Lower bounds from smaller clusters, for a biexciton with hole mass 10 and electron mass 1 in a plane

Four point charges move in a continuous plane, with H = Σ pᵢ²/2mᵢ + Σᵢ<ⱼ qᵢqⱼ/rᵢⱼ and ħ = 1. Particles 1 to 4 have charges +1, +1, −1, −1 and masses 10, 10, 1, 1. E is the bottom of the spectrum, at zero total momentum, with identical particles symmetric in space. Labels such as 13 name groups of particles. Bound E by splitting H.

Bounds are rounded outwards (lower ones down, upper ones up). Gaps, and percentages of them, come from the printed numbers.

If H is split into pieces, E is at least the sum of their ground energies. An attraction −g/r with kinetic energy νk²/2, where the momentum k is conjugate to the separation, has the ground energy −2g²/ν. An isolated pair has ν = 1/mᵢ + 1/mⱼ:
attracting pairs | g | ν | energy alone
13, 14, 23, 24 | 1 | 1.1 | −20/11

Drop the repulsions (12, 34) and divide each particle's kinetic energy equally among its attractions. Rounded down, the pairs get ν₁₃ = ν₁₄ = ν₂₃ = ν₂₄ = 0.55, so E ≥ −2[4 × 1/0.55] ≥ −14.546. Tuning the shares was found to gain under 1%.

At zero total momentum p₁ can be eliminated, and any combination Σcₙpₙ with cⱼ − cᵢ = 1 (and c₁ = 0) is conjugate to the separation of i and j. A semidefinite program picks
k₁₃ = 0.267p₂ + p₃ + 0.154p₄, ν₁₃ = 0.698
k₁₄ = 0.267p₂ + 0.154p₃ + p₄, ν₁₄ = 0.698
k₂₃ = −0.267p₂ + 0.733p₃ − 0.113p₄, ν₂₃ = 0.698
k₂₄ = −0.267p₂ − 0.113p₃ + 0.733p₄, ν₂₄ = 0.698
To three decimals, Σνk² is 0.199p₂² + 1.098p₃² + 1.098p₄² + 0.199p₂·p₃ + 0.199p₂·p₄ + 0.199p₃·p₄, and twice the kinetic energy is 0.2p₂² + 1.1p₃² + 1.1p₄² + 0.2p₂·p₃ + 0.2p₂·p₄ + 0.2p₃·p₄. Unrounded, the latter minus the former is positive semidefinite. So E ≥ −2[4 × 1/0.698] ≥ −11.462.

A triple can also keep part of a repulsion. Each takes a positive part of the kinetic form, which fixes its three ν (rounded here, with their shares of the isolated values; the rest of each is spent in triples that lack that pair). Its energy is at least inf (hφ)/φ for its Hamiltonian h and any φ > 0 (Barta). Here log φ is a polynomial of 255 terms in compactified distances, and Bernstein expansions verify the infimum. With optimized shares:
134 (and likewise 234): potential −0.4/r₁₃ − 0.4/r₁₄ + 0.5/r₃₄, with ν₁₃ = 0.3032 (28%), ν₁₄ = 0.3032 (28%), ν₃₄ = 0.2169 (11%). Its pair 13 alone would have −1.055, and the triple is above −1.0751.
123 (and likewise 124): potential −0.6/r₁₃ − 0.6/r₂₃ + 0.5/r₁₂, with ν₁₃ = 0.6830 (62%), ν₂₃ = 0.6830 (62%), ν₁₂ = 0.0239 (12%). Its pair 13 alone would have −1.054, and the triple is above −1.5439.
So E ≥ −2 × 1.0751 − 2 × 1.5439 ≥ −5.238.

From above, 200 correlated Gaussians give E ≤ −4.229, in ball arithmetic. Relative to that energy:
pieces | E ≥ | gap | seconds
pairs, equal shares | −14.546 | 244% | –
pairs, mixed momenta | −11.462 | 171% | 0.01
triples | −5.238 | 24% | 61
Thus −5.238 ≤ E ≤ −4.229, from the row for triples. Triples close 86% of the gap that pairs leave.

The rest is uncertified. The triples' own trial energies add up to −5.185, so up to about 5.3% of their gap comes from bounding them, and the rest from the splitting. With the repulsions dropped, the best triples would give about −10.7. In the Gaussian state the repulsion is 1.84 (12) and 1.75 (34), or 50% of the pairs' gap of 7.233. Each triple's mean in that state exceeds its bound. The last column is the loss, relative to |E|, of the best splitting without that triple and its copies.
triple | mean | excess, over all copies | loss without it
134 (×2) | −0.7025 | 0.7452 | 32%
123 (×2) | −1.4125 | 0.2628 | 73%

The relaxations' optimal ⟨1/r⟩, beside the Gaussian state's:
pairs | coupling | pairs' optimum | triples' optimum | Gaussians
12 | +1 | dropped | 1.7 | 1.84
13, 14, 23, 24 | −1 | 5.73 | 3.3 | 3.01
34 | +1 | dropped | 0.99 | 1.75